First hole band in a continuum model of alternately twisted trilayer WSe₂ at 3°

Take a moiré period of 6.3 nm and a mass of 0.43 mₑ, rounded so that a wave p = (h, j), in reciprocal vectors 60° apart, costs 118|p|² = 118(h² + hj + j²) meV. Summing over g = (1, 0), (−1, 1), (0, −1), and with illustrative couplings, one valley's holes see −16 Σ cos(g·r + 50°) in layer 1, −32 Σ cos(g·r − 50°) in layer 2 and −16 Σ cos(g·r + 50°) in layer 3. Tunnelling out of layer 2 multiplies by −24 Σ exp(iq·r), over q = (−1/3, −1/3), (2/3, −1/3), (−1/3, 2/3). Bloch vector k has p = k + G + K in layers 1 and 3 and k + G − K in layer 2, with K = (1/3, 1/3). G is any reciprocal vector. With bands E₁(k) ≤ E₂(k) ≤ …, bound the first one's width W and the gap Δ = min E₂ − max E₁, and test whether the band is topological.

Bounds not marked as approximate are rounded outwards (lower ones down, upper ones up), scaled squared distances up and margins down. Percentages and bounds on W and Δ come from the printed numbers.

The potential is at least −61.8 and the tunnelling at most 101.9 in norm, so H ≥ 118|p|² − 163.7. Using that on the waves beyond a cutoff, in the Schur complement, gives a lower matrix to set against Ritz's. At Γ and ±K, combine each wave with its turns by 120°, which takes (1, 0) to (−1, 1), and by 240°, weighted by 1, ωᵐ and ω²ᵐ, with ω = exp(2πi/3). H conserves this rotation index m, and the waves with |p|² ≤ 1/3 give these small matrices:

k | m | layer: diagonal entry | size of coupling | lowest level ≤ | with more waves
Γ | 0 | 1: 118/3 − 16 cos 50° ≈ 29.05; 2: 118/3 − 32 cos 50° ≈ 18.76; 3: 118/3 − 16 cos 50° ≈ 29.05 | 48, 48 | −44.17 | [−58.26, −58.25]
Γ | 1 | 1: 118/3 − 16 cos 170° ≈ 55.09; 2: 118/3 − 32 cos 170° ≈ 70.85; 3: 118/3 − 16 cos 170° ≈ 55.09 | 24, 24 | 28.13 | [3.52, 3.53]
Γ | 2 | 1: 118/3 − 16 cos 290° ≈ 33.86; 2: 118/3 − 32 cos 290° ≈ 28.39; 3: 118/3 − 16 cos 290° ≈ 33.86 | 24, 24 | −2.92 | [−9.86, −9.85]
K | 0 | 1: 118/3 − 16 cos 50° ≈ 29.05; 2: 0; 3: 118/3 − 16 cos 50° ≈ 29.05 | 24√3, 24√3 | −46.03 | [−65.95, −65.94]
K | 1 | 1: 118/3 − 16 cos 290° ≈ 33.861; 3: 118/3 − 16 cos 290° ≈ 33.861 | 0 | 33.87 | [9.08, 9.09]
K | 2 | 1: 118/3 − 16 cos 170° ≈ 55.0903; 3: 118/3 − 16 cos 170° ≈ 55.0903 | 0 | 55.10 | [16.14, 16.15]
−K | 0 | 1: 0; 2: 118/3 − 32 cos 50° ≈ 18.764; 3: 0 | 24√3, 24√3 | −50.14 | [−65.51, −65.50]
−K | 1 | 2: 118/3 − 32 cos 290° ≈ 28.39 | – | 28.39 | [3.68, 3.69]
−K | 2 | 2: 118/3 − 32 cos 170° ≈ 70.85 | – | 70.85 | [20.84, 20.85]

In the whole zone |k| ≤ 1/√3, and one lower matrix serves for all levels below 11 if the omitted waves lie higher:

waves | omitted waves at least | upper − lower for E₁ and E₂ at the corners
36 | 118(√(13/3) − 1/√3)² − 163.7 ≈ 103 | up to about 4.5
63 | 118(√(19/3) − 1/√3)² − 163.7 ≈ 280 | up to about 0.12
108 | 118(√(31/3) − 1/√3)² − 163.7 ≈ 657 | up to about 0.00045

The rotations and a mirror with complex conjugation leave 1/6 of the zone, a triangle with corners Γ = (0, 0), K′ = (2/3, −1/3) and K = (1/3, 1/3) (K′ is equivalent to −K). Cut it into cells, and let μ ≤ E₁ be the lower matrix's least eigenvalue. For any point c, μ − 118|k − c|² is concave in k, so its least value at the corners bounds the whole cell. With rounded entries, four triangles give E₁ ≥ −71.93:

corners | μ there | c | 118 × squared distance to c | least difference
Γ, (1/3, −1/6), (1/6, 1/6) | −58.26, −62.69, −62.87 | (0.24, 0) | 6.80, 2.48, 2.48 | −65.35
(1/6, 1/6), (1/3, −1/6), K | −62.87, −62.69, −65.95 | (0.33, 0.11) | 2.44, 8.93, 5.98 | −71.93
(1/3, −1/6), (1/2, 0), K | −62.69, −64.96, −65.95 | (0.33, 0.11) | 8.93, 2.64, 5.98 | −71.93
(1/3, −1/6), K′, (1/2, 0) | −62.69, −65.51, −64.96 | (0.55, −0.18) | 5.22, 2.27, 3.06 | −68.02

From above, freeze each cell's lowest state at its centre. Its energy is convex in k, so the corners prove E₁ ≤ −53.47:

corners | frozen state's energy there
Γ, (1/3, −1/6), (1/6, 1/6) | −53.59, −58.54, −58.67
(1/6, 1/6), (1/3, −1/6), K | −61.81, −53.47, −60.00
(1/3, −1/6), (1/2, 0), K | −54.94, −64.17, −58.59
(1/3, −1/6), K′, (1/2, 0) | −60.33, −62.76, −61.60

E₂ is bounded from below like E₁, after adding to the lower matrix a large multiple of the projector on the centre's lowest state, which has rank one. Conversely, E₁ ≤ −65.94522 at K, E₁ ≥ −58.25079 at Γ and E₂ ≤ −9.85419 at Γ, so Δ ≤ 48.39660 and W ≥ 7.69443. The slack is the distance to that, as a share of it. Now bisect the worst cell repeatedly, each half keeping its parent's bound if that is better. Here the corner values and distances aren't rounded.

triangles, at most | min E₁ ≥ | max E₁ ≤ | min E₂ ≥ | W ≤ | slack | time
4 | −71.78 | −53.47 | −12.31 | 18.31 | 138% | 0.3 s
16 | −66.36 | −58.09 | −9.86 | 8.27 | 7.5% | 1.3 s
64 | −65.94530 | −58.25077 | −9.85713 | 7.69453 | 0.0013% | 3.4 s

So 7.69443 ≤ W ≤ 7.69453 and 48.39364 ≤ Δ ≤ 48.39660 meV. The band is isolated, with Δ/W ≥ 6.2, and has m = 0, 0 and 0 at Γ, K and −K. Up to sign, their sum is the Chern number modulo 3, so that is a multiple of 3, perhaps zero.

As the bias (half of which is added to layer 1, and half taken from the last layer) varies from its 0 meV, these are the lowest state's m and the least margin by which it lies below the next:

bias | Γ | K | −K
0 | 0, by 48 | 0, by 75 | 0, by 62
5 | 0, by 48 | 0, by 74 | 0, by 62
15 | 0, by 48 | 0, by 73 | 0, by 62
40 | 0, by 46 | 0, by 67 | 0, by 64
80 | 0, by 41 | 0, by 55 | 0, by 69